A lower bound worked in full for the trimethine cyanine cation (C₃H₇N₂⁺) with C1–C2 at 2 Å, (4e, 4o)

The model geometry is planar C2v, with these bond lengths in Å: C1–N1, C3–N2 1.31; C1–C2, C2–C3 1.38; N1–H1, N2–H6 1.01; N1–H2, N2–H7 1.01; C1–H3, C3–H5 1.08; C2–H4 1.08. Angles: C3–C2–C1 122°, N1–C1–C2 124°, H3–C1–C2 119°, H1–N1–C1 121°, H2–N1–C1 122°. Dihedrals: C3–C2–C1–N1 180°, H1–N1–C1–C2 0°. From there C1–C2 is set to 2 Å, the pieces moving rigidly. H is the Coulomb Hamiltonian of 4 electrons in the 4 natural orbitals of a ¹A′ CASSCF/6-31G solution, with 17 inner orbitals (15 a′, 2 a″) kept full.

Orbitals (Cs labels; main atomic weights):
1 (a″): π(C1–N1); N1 2p 70%, C1 2p 30%
2 (a′): σ(C1–C2); C1 2p 43%, C2 2p 32%
3 (a′): σ*(C1–C2); C2 2p 42%, C1 2p 25%, C2 2s 15%
4 (a″): π*(C1–N1); C1 2p 66%, N1 2p 29%

With E_pq = Σ_σ a†_pσ a_qσ, and leaving out the constant energy of the nuclei and inner orbitals, H = Σ h_pq E_pq + ½ Σ (pq|rs)(E_pq E_rs − δ_qr E_ps). The integrals below, rounded to whole millihartrees (mEh), define this finite model, whose lower bounds say nothing about the continuum. Those not related to them by permutation symmetry are zero.
h₁₁ = −1882, h₂₂ = −1883, h₃₃ = −1432, h₄₄ = −1594, h₁₄ = 22, h₂₃ = 227
(11|11) = 537, (22|22) = 549, (33|33) = 572, (44|44) = 538, (11|22) = 316, (11|33) = 305, (11|44) = 499, (22|33) = 539, (22|44) = 393, (33|44) = 383
(12|12) = 10, (13|13) = 7, (14|14) = 152, (23|23) = 164, (24|24) = 24, (34|34) = 20
(11|14) = 98, (11|23) = −86, (12|13) = −7, (12|24) = −14, (12|34) = 12, (13|24) = 11, (13|34) = −11, (14|22) = −76, (14|23) = 35, (14|33) = −75, (14|44) = 15, (22|23) = −54, (23|33) = −19, (23|44) = −120, (24|34) = −21

Enclose its lowest singlet energy E by a trial state and a certificate short enough to check.

Energy bounds are rounded outwards (lower ones down, upper ones up), and floors on eigenvalues and the certificate's constant are rounded down. Gaps come from the printed energies.

The determinant Φ with occupations |2200⟩ has E₀ = 2h₁₁ + 2h₂₂ + (11|11) + (22|22) + 4(11|22) − 2(12|12) = −5200. These orthogonal functions have its spin:
E₃₂²Φ/2, with coupling to Φ (23|23) = 164, lies −2h₂₂ + 2h₃₃ − (22|22) + (33|33) − 4(11|22) + 4(11|33) + 2(12|12) − 2(13|13) = 887 above it
E₄₁²Φ/2, with coupling to Φ (14|14) = 152, lies −2h₁₁ + 2h₄₄ − (11|11) + (44|44) − 4(11|22) + 4(22|44) + 2(12|12) − 2(24|24) = 857 above it
E₃₁²E₄₂²Φ/4, with coupling to Φ 0
E₃₂E₄₁Φ, with squared norm 4 and coupling to Φ −2(13|24) + 4(14|23) = 118
On Φ and these, H − E₀ has the lower triangle [0; 164, 887; 152, 0, 857; 0, 152, 164, 1750; 118, 116, 116, 118, 4518]. The coefficients 1, −0.18, −0.17, 0.03, −0.02 give E ≤ −5200 − 60.3837/1.0638 ≤ −5256.76. Full CI, which is numerically exact, gives E ≤ −5258.434, so the correlation energy E₀ − E is 58.434 mEh.

On 4 electrons, H is a sum over pairs of K = (h + h′)/3 + v, where h and h′ act on the pair's two electrons and v is their repulsion. A singlet has on average 3 singlet and 3 triplet pairs. Each costs at least K's lowest eigenvalue for its spin (the D condition). The normalized pair 11 has 2×(−1882)/3 + 537 = −717.7, and 12 has (−1882 − 1883)/3 + 316 ± 10. Here are K's blocks, as rounded lower triangles, each with a floor on its eigenvalues that was proved by exact elimination.
Singlet 11, 14, 22, 23, 33, 44: [−717.7; 149.0, −507.7; 10.0, −19.8, −706.3; −9.9, 23.0, 30.6, −402.0; 7.0, −15.6, 164.0, 80.1, −382.7; 152.0, 31.6, 24.0, −29.7, 20.0, −524.7] ≥ −844.4
Singlet 12, 13, 24, 34: [−929.0; −17.3, −792.7; −82.7, 47.0, −742.0; 46.0, −78.7, −65.3, −605.7] ≥ −961.7
Triplet 12, 13, 24, 34: [−949.0; −3.3, −806.7; 54.7, −23.0, −790.0; −24.0, 56.7, −23.3, −645.7] ≥ −967.1
Triplet 14, 23: [−811.7; 1.0, −730.0] ≥ −811.8
So E ≥ −3×961.7 − 3×967.1 = −5786.4, a gap of 904% of the correlation energy.

Holes give the Q condition. The full shell has the Fock elements F₁₁ = −1882 + 537 + 2×316 − 10 + 2×305 − 7 + 2×499 − 152 = 726, F₂₂ = −1883 + 549 + 2×316 − 10 + 2×539 − 164 + 2×393 − 24 = 964, F₃₃ = −1432 + 572 + 2×305 − 7 + 2×539 − 164 + 2×383 − 20 = 1403, F₄₄ = −1594 + 538 + 2×499 − 152 + 2×393 − 24 + 2×383 − 20 = 1298, F₁₄ = −142 and F₂₃ = −230, and the energy tr(h + F) = −2400. Its 4 holes have −F for h and the same repulsion, and form 3 singlet and 3 triplet pairs.
Singlet 11, 14, 22, 23, 33, 44: [53.0; 205.5, −23.7; 10.0, −19.8, −93.7; −9.9, 23.0, 32.1, −86.0; 7.0, −15.6, 164.0, 81.6, −363.3; 152.0, 88.2, 24.0, −29.7, 20.0, −327.3] ≥ −453.8
Singlet 12, 13, 24, 34: [−237.3; −16.3, −397.7; −42.7, 47.0, −337.0; 46.0, −38.7, −64.3, −497.3] ≥ −526.9
Triplet 12, 13, 24, 34: [−257.3; −2.3, −411.7; 14.7, −23.0, −385.0; −24.0, 16.7, −22.3, −537.3] ≥ −543.6
Triplet 14, 23: [−327.7; 1.0, −414.0] ≥ −414.1
So E ≥ −2400 − 3×526.9 − 3×543.6 = −5611.5, a gap of 604%.

Subtracting squares first does better. Let γ_pq = ⟨E_pq⟩ and Γ_pq,rs = Σ_στ ⟨a†_pσ a†_qτ a_sτ a_rσ⟩ = Γ_qp,sr = Γ_rs,pq in a real state, so that ⟨H⟩ = Σ h_pq γ_pq + ½ Σ (pr|qs) Γ_pq,rs. ‖B‖² is ⟨B†B⟩ summed over any spin components, P†_pq = a†_p↑a†_q↓ + a†_q↑a†_p↓ (one term if p = q), and σ_pq = a†_p σ a_q with Pauli's matrices.
s₁ = ‖P†₁₁ + 0.52P†₁₄ + 0.18P†₄₄‖² = 1.5732 − 1.2704γ₁₁ − 0.3028γ₄₄ − 1.2272γ₁₄ + 0.5Γ₁₁,₁₁ + 0.2704Γ₁₄,₁₄ + 0.2704Γ₁₄,₄₁ + 0.0162Γ₄₄,₄₄ + 1.04Γ₁₁,₁₄ + 0.18Γ₁₁,₄₄ + 0.1872Γ₁₄,₄₄
s₂ = ‖P†₂₂ + 0.18P†₃₃ + 0.08P†₄₄ + 0.05P†₁₁‖² = 1.0413 − 0.0025γ₁₁ − γ₂₂ − 0.0324γ₃₃ − 0.0064γ₄₄ + 0.00125Γ₁₁,₁₁ + 0.5Γ₂₂,₂₂ + 0.0162Γ₃₃,₃₃ + 0.0032Γ₄₄,₄₄ + 0.05Γ₁₁,₂₂ + 0.009Γ₁₁,₃₃ + 0.004Γ₁₁,₄₄ + 0.18Γ₂₂,₃₃ + 0.08Γ₂₂,₄₄ + 0.0144Γ₃₃,₄₄
s₃ = ‖E₂₃ + 0.19E₁₄ + 0.19E₃₂ + 0.1E₄₁‖² = 0.01γ₁₁ + 0.0361γ₂₂ + γ₃₃ + 0.0361γ₄₄ + 0.0461Γ₁₄,₄₁ + 1.0361Γ₂₃,₃₂ + 0.038Γ₁₁,₄₄ + 0.2722Γ₁₂,₄₃ + 0.418Γ₁₃,₄₂ + 0.38Γ₂₂,₃₃
s₄ = ‖σ₁₄ + 0.28σ₂₃ − 0.2σ₄₁ − 0.08σ₃₂‖² = 0.12γ₁₁ + 0.0192γ₂₂ + 0.2352γ₃₃ + 3γ₄₄ − 2.08Γ₁₄,₁₄ − 1.04Γ₁₄,₄₁ − 0.1696Γ₂₃,₂₃ − 0.0848Γ₂₃,₃₂ + 1.2Γ₁₁,₄₄ + 0.544Γ₁₂,₃₄ + 0.272Γ₁₂,₄₃ − 1.184Γ₁₃,₂₄ − 0.592Γ₁₃,₄₂ + 0.1344Γ₂₂,₃₃
s₅ = ‖E₂₄ − 0.54E₂₁‖² = 0.2916γ₁₁ + γ₄₄ − 1.08γ₁₄ + 0.2916Γ₁₂,₂₁ + Γ₂₄,₄₂ − 1.08Γ₁₂,₂₄
s₆ = ‖E₁₂ + 0.88E₄₃ − 0.48E₁₃‖² = γ₂₂ + 1.0048γ₃₃ − 0.96γ₂₃ + Γ₁₂,₂₁ + 0.2304Γ₁₃,₃₁ + 0.7744Γ₃₄,₄₃ − 0.96Γ₁₂,₃₁ + 1.76Γ₁₃,₂₄ − 0.8448Γ₁₃,₃₄
s₇ = ‖P†₂₂ + 0.82P†₂₃ + 0.16P†₃₃‖² = 2.3704 − 1.6724γ₂₂ − 0.698γ₃₃ − 1.9024γ₂₃ + 0.5Γ₂₂,₂₂ + 0.6724Γ₂₃,₂₃ + 0.6724Γ₂₃,₃₂ + 0.0128Γ₃₃,₃₃ + 1.64Γ₂₂,₂₃ + 0.16Γ₂₂,₃₃ + 0.2624Γ₂₃,₃₃
s₈ = ‖E₁₃ + 0.34E₄₃ + 0.19E₁₂‖² = 0.0361γ₂₂ + 1.1156γ₃₃ + 0.38γ₂₃ + 0.0361Γ₁₂,₂₁ + Γ₁₃,₃₁ + 0.1156Γ₃₄,₄₃ + 0.38Γ₁₂,₃₁ + 0.1292Γ₁₃,₂₄ + 0.68Γ₁₃,₃₄
s₉ = ‖σ₂₃ − 0.29σ₁₄ − 0.17σ₃₂ + 0.02σ₄₁‖² = 0.0012γ₁₁ + 0.0867γ₂₂ + 3γ₃₃ + 0.2523γ₄₄ − 0.169Γ₁₄,₁₄ − 0.0845Γ₁₄,₄₁ − 2.0578Γ₂₃,₂₃ − 1.0289Γ₂₃,₃₂ + 0.0348Γ₁₁,₄₄ − 0.2772Γ₁₂,₃₄ − 0.1386Γ₁₂,₄₃ + 1.1736Γ₁₃,₂₄ + 0.5868Γ₁₃,₄₂ + 1.02Γ₂₂,₃₃

In ⟨H⟩ − 304.4s₁ − 142s₂ − 205s₃ − 35s₄ − 22.4s₅ − 22s₆ − 25s₇ − 22s₈ − 5s₉, these coefficients change:
constant: −1.5732×304.4 − 1.0413×142 − 2.3704×25 ≥ −686.01
γ₁₁: −1882 + 1.2704×304.4 + 0.0025×142 − 0.01×205 − 0.12×35 − 0.2916×22.4 − 0.0012×5 ≈ −1507.72
γ₂₂: −1883 + 142 − 0.0361×205 − 0.0192×35 − 22 + 1.6724×25 − 0.0361×22 − 0.0867×5 ≈ −1730.49
γ₃₃: −1432 + 0.0324×142 − 205 − 0.2352×35 − 1.0048×22 + 0.698×25 − 1.1156×22 − 3×5 = −1684.83
γ₄₄: −1594 + 0.3028×304.4 + 0.0064×142 − 0.0361×205 − 3×35 − 22.4 − 0.2523×5 ≈ −1636.98
γ₁₄: 44 + 1.2272×304.4 + 1.08×22.4 ≈ 441.75
γ₂₃: 454 + 0.96×22 + 1.9024×25 − 0.38×22 = 514.32
Γ₁₁,₁₁: 268.5 − 0.5×304.4 − 0.00125×142 ≈ 116.12
Γ₁₂,₂₁: 10 − 0.2916×22.4 − 22 − 0.0361×22 ≈ −19.33
Γ₁₃,₃₁: 7 − 0.2304×22 − 22 ≈ −20.07
Γ₁₄,₁₄: 499 − 0.2704×304.4 + 2.08×35 + 0.169×5 ≈ 490.34
Γ₁₄,₄₁: 152 − 0.2704×304.4 − 0.0461×205 + 1.04×35 + 0.0845×5 ≈ 97.06
Γ₂₂,₂₂: 274.5 − 0.5×142 − 0.5×25 = 191
Γ₂₃,₂₃: 539 + 0.1696×35 − 0.6724×25 + 2.0578×5 ≈ 538.42
Γ₂₃,₃₂: 164 − 1.0361×205 + 0.0848×35 − 0.6724×25 + 1.0289×5 ≈ −57.1
Γ₂₄,₄₂: 24 − 22.4 = 1.6
Γ₃₃,₃₃: 286 − 0.0162×142 − 0.0128×25 ≈ 283.38
Γ₃₄,₄₃: 20 − 0.7744×22 − 0.1156×22 = 0.42
Γ₄₄,₄₄: 269 − 0.0162×304.4 − 0.0032×142 ≈ 263.61
Γ₁₁,₁₄: 196 − 1.04×304.4 ≈ −120.58
Γ₁₁,₂₂: 10 − 0.05×142 = 2.9
Γ₁₁,₃₃: 7 − 0.009×142 ≈ 5.72
Γ₁₁,₄₄: 152 − 0.18×304.4 − 0.004×142 − 0.038×205 − 1.2×35 − 0.0348×5 ≈ 46.68
Γ₁₂,₂₄: −28 + 1.08×22.4 ≈ −3.81
Γ₁₂,₃₁: −14 + 0.96×22 − 0.38×22 = −1.24
Γ₁₂,₃₄: 22 − 0.544×35 + 0.2772×5 ≈ 4.35
Γ₁₂,₄₃: 70 − 0.2722×205 − 0.272×35 + 0.1386×5 ≈ 5.37
Γ₁₃,₂₄: 24 + 1.184×35 − 1.76×22 − 0.1292×22 − 1.1736×5 ≈ 18.01
Γ₁₃,₃₄: −22 + 0.8448×22 − 0.68×22 ≈ −18.37
Γ₁₃,₄₂: 70 − 0.418×205 + 0.592×35 − 0.5868×5 ≈ 2.1
Γ₁₄,₄₄: 30 − 0.1872×304.4 ≈ −26.98
Γ₂₂,₂₃: −108 − 1.64×25 = −149
Γ₂₂,₃₃: 164 − 0.18×142 − 0.38×205 − 0.1344×35 − 0.16×25 − 1.02×5 ≈ 46.74
Γ₂₂,₄₄: 24 − 0.08×142 = 12.64
Γ₂₃,₃₃: −38 − 0.2624×25 = −44.56
Γ₃₃,₄₄: 20 − 0.0144×142 ≈ 17.96
Sharing each, unrounded, among its equal moments gives new integrals, and a new K.
Singlet 11, 14, 22, 23, 33, 44: [−772.90; 18.86, −460.84; 2.90, −19.80, −771.66; −9.90, 23.00, 15.87, −657.12; 5.72, −15.56, 46.74, 89.72, −556.46; 46.68, 85.04, 12.64, −29.70, 17.96, −564.09] ≥ −783.13
Singlet 12, 13, 24, 34: [−782.73; −0.90, −779.25; −4.28, 10.05, −727.89; 4.86, −10.56, −55.28, −723.85] ≥ −783.15
Triplet 12, 13, 24, 34: [−744.08; 0.34, −739.12; 0.47, 7.96, −731.09; −0.51, −7.81, −13.28, −724.69] ≥ −744.13
Triplet 14, 23: [−654.96; 1.00, −542.93] ≥ −654.98
So E ≥ −686.01 − 3×783.15 − 3×744.13 = −5267.85, a gap of 16%, and with the short trial state −5267.85 ≤ E ≤ −5256.76.

What each square buys, with the weights optimized afresh each time:
square | E ≥ with those up to it | E ≥ with all but it
s₁ | −5368.4 | −5446.9
s₂ | −5322.5 | −5334.2
s₃ | −5309.0 | −5310.5
s₄ | −5286.9 | −5284.5
s₅ | −5285.4 | −5277.8
s₆ | −5281.5 | −5283.7
s₇ | −5272.1 | −5281.3
s₈ | −5268.0 | −5272.1
s₉ | −5267.7 | −5268.0

A semidefinite program over all squares of aa, a†a† and a†a (DQG) certifies −5260.91 (a gap of 4.2%, in 0.02 s). Adding T1 and T2′, the sums of two squares of cubic operators whose three-electron terms cancel, gives −5258.450 (a gap of 0.027%, in 0.04 s).